Error bounds on the C7–C8 π bond order in triplet cyclooctatetraene

Cyclooctatetraene, C₈H₈, is the planar ring CH–CH–CH–CH–CH–CH–CH–CH, numbered 1 to 8 in that order. The ring atoms lie on a circle in the yz plane, with z pointing from its centre to C1 and numbers increasing from +z towards +y, and outside bonds are radial. Its bonds, and their symmetric copies, are C1–C2 = 1.41 and C–H = 1.09 Å. Ĥ is the Coulomb Hamiltonian of 8 π electrons (48 more are frozen) in 8 orbitals: π₁² π₂² π₃² π₄¹ π₅¹ of Hartree–Fock (ROHF) in cc-pVDZ, and the 3 virtual π combinations closest to the STO-3G space. Its rounded integrals define a finite-basis problem, not the continuum one. Energies are in mEh, with totals counted from E(ROHF) = −307.506 Eh. The spin-averaged Fock levels are π₁ −481, π₂ −394, π₃ −394, π₄ −114, π₅ −114, π₆ 315, π₇ 315 and π₈ 462. Percentages are uncertified weights of vectors in excitations i → a of the ROHF determinant (only the largest are listed).

ψ is the lowest of 600 ³B₃g states (in D₂h), and A is the C7–C8 π bond order, ½(u†v + v†u) summed over spin, for their atomic p_x orbitals u and v, averaged over its D₂h images. Operators are projected on these states. Atomic orbitals are the valence STO-3G functions, projected on the active orbitals and Löwdin-orthogonalized. Enclose ⟨A⟩ in ψ from the means E, a and standard deviations σ, Δ of Ĥ, A in trial states φ: configuration interaction with at most a given number of unpaired electrons, the seniority. A sharp floor under the second level may be used. Bounds are rounded outwards. Widths are taken from the printed bounds; other table entries, intermediate steps and diagnostics use unrounded values.

As an exception, ratios quoted in the text come from the printed numbers. Bounds on sin θ are rounded up, and the worst-case cos θ down.

The one-electron matrix of A has the rounded eigenvalues −0.177 (×2), 0 (×4), 0.177 (×2). Filling the unrounded ones from either end with 5 up spins and 3 down spins gives A₋ = −0.71 ≤ A ≤ A₊ = 0.71. Shell by shell, ROHF gives 2×0.1250 (π₁) + 2×0.1768 (π₂) ≈ 0.604. The determinant's Δ² = 0.0884² (π₁ → π₅) + 0.0884² (π₅ → π₈) ≈ 0.125², and its σ² = 243² is 9.7% π₂ → π₆, 9.7% π₃ → π₇ and 5.7% π₁ → π₈. The second ³B₃g level (59% π₁ → π₅), rounded down, is β = 101. A verified Cholesky factorization of Ĥ − β plus a rank-one term proves that only ψ lies below it (this step needs the whole matrix, and is not timed below).

Write ψ = φ cos θ + χ sin θ, with χ ⊥ φ. Any admixture of levels above β adds to the spread of φ's energy, so (Temple, Eckart) tan θ ≤ σ/(β − E), which for seniority 4 is 134.7/(101 + 75.4): at worst, sin θ = 0.6069 and cos θ = 0.7947. If B ⪰ 0 has mean b in φ, Cauchy–Schwarz gives ⟨B⟩ ≥ ⟨ψ|B|φ⟩²/b ≥ (b cos θ − Δ sin θ)²/b for a positive bracket (Weinhold). Here a = 0.574 and Δ = 0.1712. For B = A + 0.71 the bracket is 1.284×0.7947 − 0.1712×0.6069 = 0.916, so ⟨A⟩ ≥ −0.71 + 0.916²/1.284 ≈ −0.06. For B = 0.71 − A the bracket is 0.136×0.7947 − 0.1712×0.6069 = 0.004, which adds next to nothing to A₊.

The same steps for each trial state, with the milliseconds taken to find it, give:
φ | dimension | ms | E | σ | a | Δ | sin θ ≤ | lower | upper
ROHF | 1 | <0.1 | 0.0 | 243 | 0.604 | 0.125 | 0.924 | −0.60 | A₊
seniority 2 | 140 | 1 | −25.2 | 206 | 0.596 | 0.135 | 0.853 | −0.47 | A₊
seniority 4 | 482 | 13 | −75.4 | 135 | 0.574 | 0.171 | 0.607 | −0.06 | A₊
seniority 6 | 572 | 20 | −90.8 | 50.8 | 0.565 | 0.186 | 0.256 | 0.39 | 0.66

Every interval contains the ROHF value, 0.604, so the direction of the correlation shift is not decided. The width at seniority 6 is 6.7 times 0.0403, the distance from ROHF's 0.6036 to the uncertified true 0.5633.

Diagonalization (uncertified) gives E₀ = −92.34 and ⟨A⟩ = 0.5633, and locates the slack. For some of the trial states, the table compares the bound on sin θ that an exact E₀ would allow with the true value, and then shows what the error χ is made of and how much it changes ⟨A⟩:
φ | E − E₀ | Eckart's √((E − E₀)/(β − E₀)) | true sin θ | χ | unsigned cosine of χ and (A − a)φ | linear term, sin 2θ ⟨χ, Aφ⟩ | ⟨A⟩ − a
seniority 4 | 17 | 0.30 | 0.14 | 80% doubles | 0.080 | −0.0038 | −0.011
seniority 6 | 1.5 | 0.090 | 0.033 | 92% triples | 0.13 | −0.0015 | −0.0021

At seniority 6, the bound on sin θ is 7.8 times the truth: it allows for an error only 193 above E₀, while the root-mean-square excitation is 1550. For seniority 6, (A − a)φ is 59% singles and χ mainly triples, and taking the two as parallel overstates the linear term 7.7-fold.

With seniority 6's sin θ ≤ 0.256, other observables are bounded too:
observable | range | ROHF | a | Δ | lower | upper
C8–C1 spin correlation, the scalar product of the π spins on the two atoms, averaged over its D₂h images | [−0.5, 0.25] | −0.121 | −0.192 | 0.177 | −0.294 | −0.080
kinetic energy, ½Σp² over the 8 active electrons (in Eh) | [7.87, 15.61] | 7.88 | 8.12 | 0.629 | 7.89 | 8.92